Superlattice of three kinds of layer, with ε₁, ε₂, ε₃, ε₄, ε₅, ε₆ and ε₇

An infinite stack has layers of kinds A, B and C. A bracket is 1 if the layers that end at i match it, forwards or backwards, and 0 otherwise, where a dot matches any layer. The energy is the sum over i of w = ε₁[B] + ε₂[C] + ε₃[AB] + ε₄[AC] + ε₅[BC] + ε₆[A.B] + ε₇[A.C]. Bound the least energy per layer, E₀, over all sequences, for (ε₁, ε₂, ε₃, ε₄, ε₅, ε₆, ε₇) = (−2, 3, 3, −4, −1, −4, −2), (1, 1, 1, 2, −2, −2, −2) and (2, −1, −4, 3, 3, −2, −3).

A sequence is a walk v → v′ on 9 states, the last two symbols, and w(x) is the cost of appending x. For any function u, u(v′) − u(v) telescopes, so E₀ ≥ min [w + u(v′) − u(v)] over all steps. Any cycle's mean cost is an upper bound, and the best u reaches the minimum mean cycle.

For (−2, 3, 3, −4, −1, −4, −2), no step is cheaper than appending A to BC, so E₀ ≥ −4 − 4 = −8. Let fₖ(v) = min [w + fₖ₋₁(v′)], with f₀ = 0, be the least cost of k steps from v.

v | w(A) | w(B) | w(C) | f₁ | f₂ | f₃ | f₄ | f₅
AA | 0 | −3 | −3 | −3 | −10 | −12 | −16 | −19
AB | 3 | −6 | 0 | −6 | −8 | −12 | −16 | −21
AC | −4 | −7 | 1 | −7 | −9 | −13 | −16 | −21
BA | −4 | 1 | −1 | −4 | −8 | −14 | −16 | −20
BB | −1 | −2 | 2 | −2 | −6 | −9 | −15 | −18
BC | −8 | −3 | 3 | −8 | −10 | −16 | −20 | −22
CA | −2 | 1 | −1 | −2 | −8 | −12 | −14 | −18
CB | 1 | −2 | 2 | −2 | −6 | −8 | −14 | −18
CC | −6 | −3 | 3 | −6 | −8 | −14 | −18 | −20

Cutting the walk into free pieces of k steps gives E₀ ≥ min fₖ/k = −8, −5, −16/3, −5, −22/5. Karp's algorithm finds the cycle (AACBC), which gives E₀ ≤ −18/5, leaving gaps of 67%, 21%, 26%, 21%, 12%. Gaps are relative to the full range of the energy per layer, from the minimum to the maximum mean cycle, 33/5. Take u = min [fₖ + (18/5)k] over k = 0 to 5. Then no excess Δ = w + u(v′) − u(v) + 18/5 is negative:

v | u | Δ(A) | Δ(B) | Δ(C)
AA | −14/5 | 18/5 | 2/5 | 0
AB | −3 | 32/5 | 0 | 1
AC | −17/5 | 9/5 | 0 | 22/5
BA | −16/5 | 0 | 24/5 | 12/5
BB | −3/5 | 0 | 8/5 | 3/5
BC | −28/5 | 0 | 31/5 | 43/5
CA | −6/5 | 0 | 14/5 | 2/5
CB | 0 | 7/5 | 1 | 0
CC | −18/5 | 0 | 21/5 | 33/5

Δ vanishes along BC → CA → AA → AC → CB → BC, which repeats (AACBC), so E₀ = (ε₁ + 2ε₂ + 2ε₄ + 2ε₅ + 2ε₆ + 2ε₇)/5 = −18/5. No other cycle ties. A cheapest fault, …(AACBC) ACBC (AACBC)…, pays 2/5 on CA → AC. Now vary ε₂ alone. As E₀ is concave, certificates at the crossings and limits (not shown) prove the whole table.

a ground state | E₀ | range
(C) | ε₂ | ε₂ ≤ −12
(ACC) | (2ε₂ − 12)/3 | −12 ≤ ε₂ ≤ −6
(ACBC) | (ε₂ − 10)/2 | −6 ≤ ε₂ ≤ 2
(AACBC) | (2ε₂ − 24)/5 | 2 ≤ ε₂ ≤ 13/4
(AABB) | −7/2 | ε₂ ≥ 13/4

For (1, 1, 1, 2, −2, −2, −2), no step is cheaper than appending C to AB, so E₀ ≥ 1 − 2 − 2 = −3.

v | w(A) | w(B) | w(C) | f₁ | f₂ | f₃ | f₄ | f₅
AA | 0 | 0 | 1 | 0 | −3 | −4 | −5 | −7
AB | 1 | −1 | −3 | −3 | −4 | −5 | −7 | −8
AC | 2 | −3 | −1 | −3 | −4 | −6 | −6 | −9
BA | −2 | 2 | 3 | −2 | −2 | −5 | −6 | −7
BB | −1 | 1 | −1 | −1 | −3 | −3 | −6 | −7
BC | 0 | −1 | 1 | −1 | −2 | −4 | −5 | −7
CA | −2 | 2 | 3 | −2 | −2 | −5 | −6 | −7
CB | −1 | 1 | −1 | −1 | −3 | −3 | −6 | −7
CC | 0 | −1 | 1 | −1 | −2 | −4 | −5 | −7

So E₀ ≥ min fₖ/k = −3, −2, −2, −7/4, −9/5. Karp's algorithm finds the cycle (AABCB), which gives E₀ ≤ −7/5, leaving gaps of 41%, 15%, 15%, 9.0%, 10%. Gaps are relative to the full range, 39/10. Take u = min [fₖ + (7/5)k] over k = 0 to 5. Then no excess Δ = w + u(v′) − u(v) + 7/5 is negative:

v | u | Δ(A) | Δ(B) | Δ(C)
AA | −1/5 | 7/5 | 0 | 3/5
AB | −8/5 | 16/5 | 8/5 | 0
AC | −2 | 23/5 | 0 | 12/5
BA | −4/5 | 0 | 13/5 | 16/5
BB | −2/5 | 0 | 12/5 | 4/5
BC | 0 | 3/5 | 0 | 12/5
CA | −4/5 | 0 | 13/5 | 16/5
CB | −2/5 | 0 | 12/5 | 4/5
CC | 0 | 3/5 | 0 | 12/5

Δ vanishes along CB → BA → AA → AB → BC → CB, which repeats (AABCB), so E₀ = (2ε₁ + ε₂ + 2ε₃ + 2ε₅ + 2ε₆ + 2ε₇)/5 = −7/5. No other cycle ties. A cheapest fault, …(AABCB) AACB (AABCB)…, pays 3/5 on AA → AC. Now vary ε₃ alone.

a ground state | E₀ | range
(AB) | (1 + 2ε₃)/2 | ε₃ ≤ −9/2
(AAB) | (2ε₃ − 3)/3 | −9/2 ≤ ε₃ ≤ −3
(AABCB) | (2ε₃ − 9)/5 | −3 ≤ ε₃ ≤ 2
(BC) | −1 | ε₃ ≥ 2

For (2, −1, −4, 3, 3, −2, −3), no step is cheaper than appending A to CB, so E₀ ≥ −4 − 3 = −7.

v | w(A) | w(B) | w(C) | f₁ | f₂ | f₃ | f₄
AA | 0 | −4 | −1 | −4 | −8 | −10 | −14
AB | −4 | 0 | −1 | −4 | −6 | −10 | −14
AC | 3 | 3 | −4 | −4 | −5 | −7 | −11
BA | −2 | −2 | 2 | −2 | −6 | −10 | −12
BB | −6 | 2 | 2 | −6 | −8 | −12 | −16
BC | 1 | 5 | −1 | −1 | −2 | −6 | −10
CA | −3 | −2 | 2 | −3 | −7 | −11 | −13
CB | −7 | 2 | 2 | −7 | −9 | −13 | −17
CC | 0 | 5 | −1 | −1 | −3 | −7 | −11

So E₀ ≥ min fₖ/k = −7, −9/2, −13/3, −17/4. Karp's algorithm finds the cycle (AAB), which gives E₀ ≤ −10/3, leaving gaps of 54%, 17%, 15%, 13%. Gaps are relative to the full range, 41/6. Take u = min [fₖ + (10/3)k] over k = 0 to 4. Then no excess Δ = w + u(v′) − u(v) + 10/3 is negative:

v | u | Δ(A) | Δ(B) | Δ(C)
AA | −4/3 | 10/3 | 0 | 3
AB | −2/3 | 0 | 4/3 | 3
AC | −2/3 | 6 | 10/3 | 0
BA | 0 | 0 | 2/3 | 14/3
BB | −8/3 | 0 | 16/3 | 8
BC | 0 | 10/3 | 14/3 | 7/3
CA | −1 | 0 | 5/3 | 17/3
CB | −11/3 | 0 | 19/3 | 9
CC | 0 | 7/3 | 14/3 | 7/3

Δ vanishes along AB → BA → AA → AB, which repeats (AAB), so E₀ = (ε₁ + 2ε₃ + 2ε₆)/3 = −10/3. No other cycle ties. A cheapest fault, …(AAB) AB (AAB)…, pays 2/3 on BA → AB. Now vary ε₅ alone.

a ground state | E₀ | range
(BC) | (1 + 2ε₅)/2 | ε₅ ≤ −13/2
(ABCB) | (2ε₅ − 11)/4 | −13/2 ≤ ε₅ ≤ −5/2
(AABCB) | (2ε₅ − 15)/5 | −5/2 ≤ ε₅ ≤ −5/6
(AAB) | −10/3 | ε₅ ≥ −5/6